Temple–Kato bounds from the top down for a hindered plane rotor

(a) A plane rotor has H = −d²/dθ² + V with V = (1/10) cos 2θ + cos 4θ, on 2π-periodic functions and in units of its rotational constant. E₀ < E₁ < … are its levels among states odd in θ. Starting from a crude lower bound on E₂, enclose E₁ and then E₀.
(b) As in (a), with V = (1/2) cos 2θ + cos 4θ.
(c) As in (a), with V = cos 2θ + cos 4θ.

Bounds are rounded outwards (lower ones down, upper ones up), and energy variances are rounded up. Gaps and percentages come from the rounded numbers as printed.

(a) Writing ψ = f(θ) sin θ turns H into −∇² + V on f, where ∇²f = f″ + 2f′ cot θ, with weight sin²θ, and V gains the constant 1. With c = cos θ ∈ [−1, 1] and the constant 1 included, V = 8c⁴ − 39c²/5 + 19/10.

Without V, level n is n(n + 2). Since
  V + 1/8 = 8c⁴ − 39c²/5 + 81/40 = 8(c² − 39/80)² + 99/800 ≥ 0
min–max gives E₂ ≥ 8 − 1/8 = 63/8.

Write η for a state's mean energy and σ² for its variance. For χ = c, (H − 4)χ = 8c⁵ − 39c³/5 + 9c/10. Averaging over the normalized measure, ⟨cⁿ⁺²⟩/⟨cⁿ⟩ = (n + 1)/(n + 4) and odd moments vanish, so ⟨c²⟩ = 1/4, ⟨c⁴⟩ = 1/8, ⟨c⁶⟩ = 5/64, ⟨c⁸⟩ = 7/128 and ⟨c¹⁰⟩ = 21/512. Then
  ‖χ‖² = ⟨c²⟩ = 1/4
  (χ, (H − 4)χ) = ⟨8c⁶ − 39c⁴/5 + 9c²/10⟩ = 5/8 − 39/40 + 9/40 = −1/8
  ‖(H − 4)χ‖² = ⟨64c¹⁰ − 624c⁸/5 + 1881c⁶/25 − 351c⁴/25 + 81c²/100⟩ = 21/8 − 273/40 + 1881/320 − 351/200 + 81/400 = 201/1600
so η₁ = 4 + (−1/8)/(1/4) = 7/2 and σ₁² = (201/1600)/(1/4) − (1/2)² = 101/400. As (H − E₁)(H − 63/8) ≥ 0, E₁ ≥ 7/2 − (101/400)/(63/8 − 7/2) = 3012/875 > 3.442.

Now E₁ ≥ 17/5 serves in Temple's inequality for the lowest level. For f = 1 + c²/3, (H − 1)f = 8c⁶/3 + 27c⁴/5 − 29c²/6 + 7/30. With ⟨c¹²⟩ = 33/1024 as well,
  ‖f‖² = ⟨c⁴/9 + 2c²/3 + 1⟩ = 1/72 + 1/6 + 1 = 85/72
  (f, (H − 1)f) = ⟨8c⁸/9 + 67c⁶/15 + 341c⁴/90 − 214c²/45 + 7/30⟩ = 7/144 + 67/192 + 341/720 − 107/90 + 7/30 = −27/320
  ‖(H − 1)f‖² = ⟨64c¹²/9 + 144c¹⁰/5 + 761c⁸/225 − 2293c⁶/45 + 23293c⁴/900 − 203c²/90 + 49/900⟩ = 11/48 + 189/160 + 5327/28800 − 2293/576 + 23293/7200 − 203/360 + 49/900 = 9797/28800
so η = 1 + (−27/320)/(85/72) = 3157/3400 and σ² = (9797/28800)/(85/72) − (243/3400)² < 0.284. Thus E₀ ≥ 3157/3400 − 0.284/(17/5 − 3157/3400) > 0.813.

Since E₀ ≤ 3157/3400, also (H − 3157/3400)(H − E₁) ≥ 0, and χ gives Kato's E₁ ≤ 7/2 + (101/400)/(7/2 − 3157/3400) = 31459/8743 < 3.599.

So 0.813 ≤ E₀ ≤ 0.929, a gap of 6.0% of the height above the bottom of the well (1.92). Numerically (uncertified) E₀ ≈ 0.9144. On the same scale the lower bound misses it by 5.3%, and the upper by 0.76%. The interval 3.442 ≤ E₁ ≤ 3.599, around the numerical 3.4921, is 6.1% of the numerical spacing.

(b) With c = cos θ ∈ [−1, 1] and the constant 1 included, V = 8c⁴ − 7c² + 3/2.

Without V, level n is n(n + 2). Since
  V + 1/32 = 8c⁴ − 7c² + 49/32 = 8(c² − 7/16)² ≥ 0
min–max gives E₂ ≥ 8 − 1/32 = 255/32 > 31/4.

For χ = c, (H − 4)χ = 8c⁵ − 7c³ + c/2. Averaging over the normalized measure, ⟨cⁿ⁺²⟩/⟨cⁿ⟩ = (n + 1)/(n + 4) and odd moments vanish, so ⟨c²⟩ = 1/4, ⟨c⁴⟩ = 1/8, ⟨c⁶⟩ = 5/64, ⟨c⁸⟩ = 7/128 and ⟨c¹⁰⟩ = 21/512. Then
  ‖χ‖² = ⟨c²⟩ = 1/4
  (χ, (H − 4)χ) = ⟨8c⁶ − 7c⁴ + c²/2⟩ = 5/8 − 7/8 + 1/8 = −1/8
  ‖(H − 4)χ‖² = ⟨64c¹⁰ − 112c⁸ + 57c⁶ − 7c⁴ + c²/4⟩ = 21/8 − 49/8 + 285/64 − 7/8 + 1/16 = 9/64
so η₁ = 4 + (−1/8)/(1/4) = 7/2 and σ₁² = (9/64)/(1/4) − (1/2)² = 5/16. As (H − E₁)(H − 31/4) ≥ 0, E₁ ≥ 7/2 − (5/16)/(31/4 − 7/2) = 233/68 > 3.426.

Now E₁ ≥ 10/3 serves in Temple's inequality for the lowest level. For f = 1, (H − 3/2)f = 8c⁴ − 7c². With the same moments,
  (f, (H − 3/2)f) = ⟨8c⁴ − 7c²⟩ = 1 − 7/4 = −3/4
  ‖(H − 3/2)f‖² = ⟨64c⁸ − 112c⁶ + 49c⁴⟩ = 7/2 − 35/4 + 49/8 = 7/8
so η = 3/2 − 3/4 = 3/4 and σ² = 7/8 − (3/4)² = 5/16. Thus E₀ ≥ 3/4 − (5/16)/(10/3 − 3/4) = 39/62 > 0.629.

Since E₀ ≤ 3/4, also (H − 3/4)(H − E₁) ≥ 0, and χ gives Kato's E₁ ≤ 7/2 + (5/16)/(7/2 − 3/4) = 159/44 < 3.614.

So 0.629 ≤ E₀ ≤ 0.750, a gap of 6.9% of the height above the bottom of the well (1.76). Numerically (uncertified) E₀ ≈ 0.7318. On the same scale the lower bound misses it by 5.8%, and the upper by 1.0%. The interval 3.426 ≤ E₁ ≤ 3.614, around the numerical 3.4875, is 6.8% of the numerical spacing.

(c) With c = cos θ ∈ [−1, 1] and the constant 1 included, V = 8c⁴ − 6c² + 1.

Without V, level n is n(n + 2). Since
  V + 1/8 = 8c⁴ − 6c² + 9/8 = 8(c² − 3/8)² ≥ 0
min–max gives E₂ ≥ 8 − 1/8 = 63/8.

For χ = c − c³/6, (H − 3)χ = −4c⁷/3 + 9c⁵ − 49c³/6 + 2c. Averaging over the normalized measure, ⟨cⁿ⁺²⟩/⟨cⁿ⟩ = (n + 1)/(n + 4) and odd moments vanish, so ⟨c²⟩ = 1/4, ⟨c⁴⟩ = 1/8, ⟨c⁶⟩ = 5/64, ⟨c⁸⟩ = 7/128, ⟨c¹⁰⟩ = 21/512, ⟨c¹²⟩ = 33/1024 and ⟨c¹⁴⟩ = 429/16384. Then
  ‖χ‖² = ⟨c⁶/36 − c⁴/3 + c²⟩ = 5/2304 − 1/24 + 1/4 = 485/2304
  (χ, (H − 3)χ) = ⟨2c¹⁰/9 − 17c⁸/6 + 373c⁶/36 − 17c⁴/2 + 2c²⟩ = 7/768 − 119/768 + 1865/2304 − 17/16 + 1/2 = 233/2304
  ‖(H − 3)χ‖² = ⟨16c¹⁴/9 − 24c¹² + 925c¹⁰/9 − 457c⁸/3 + 3697c⁶/36 − 98c⁴/3 + 4c²⟩ = 143/3072 − 99/128 + 6475/1536 − 3199/384 + 18485/2304 − 49/12 + 1 = 899/9216
so η₁ = 3 + (233/2304)/(485/2304) = 1688/485 and σ₁² = (899/9216)/(485/2304) − (233/485)² < 0.233. As (H − E₁)(H − 63/8) ≥ 0, E₁ ≥ 1688/485 − 0.233/(63/8 − 1688/485) > 3.427392.

Now E₁ ≥ 10/3 serves in Temple's inequality for the lowest level. For f = 1 + c²/4 − c⁴/3, Hf = −8c⁸/3 + 4c⁶ − 11c⁴/6 + c²/4 + 1/2. With ⟨c¹⁶⟩ = 715/32768 as well,
  ‖f‖² = ⟨c⁸/9 − c⁶/6 − 29c⁴/48 + c²/2 + 1⟩ = 7/1152 − 5/384 − 29/384 + 1/8 + 1 = 1201/1152
  (f, Hf) = ⟨8c¹²/9 − 2c¹⁰ − 19c⁸/18 + 83c⁶/24 − 31c⁴/16 + 3c²/8 + 1/2⟩ = 11/384 − 21/256 − 133/2304 + 415/1536 − 31/128 + 3/32 + 1/2 = 2353/4608
  ‖Hf‖² = ⟨64c¹⁶/9 − 64c¹⁴/3 + 232c¹²/9 − 16c¹⁰ + 97c⁸/36 + 37c⁶/12 − 85c⁴/48 + c²/4 + 1/4⟩ = 715/4608 − 143/256 + 319/384 − 21/32 + 679/4608 + 185/768 − 85/384 + 1/16 + 1/4 = 577/2304
so η = (2353/4608)/(1201/1152) = 2353/4804 and σ² = (577/2304)/(1201/1152) − (2353/4804)² < 0.000313. Thus E₀ ≥ 2353/4804 − 0.000313/(10/3 − 2353/4804) > 0.489690.

Since E₀ ≤ 2353/4804, also (H − 2353/4804)(H − E₁) ≥ 0, and χ gives Kato's E₁ ≤ 1688/485 + 0.233/(1688/485 − 2353/4804) < 3.558323.

So 0.489690 ≤ E₀ ≤ 0.489801, a gap of 0.0069% of the height above the bottom of the well (1.61). Numerically (uncertified) E₀ ≈ 0.4897848. On the same scale the lower bound misses it by 0.0059%, and the upper by 0.0010%. The interval 3.427392 ≤ E₁ ≤ 3.558323, around the numerical 3.4729416, is 4.4% of the numerical spacing.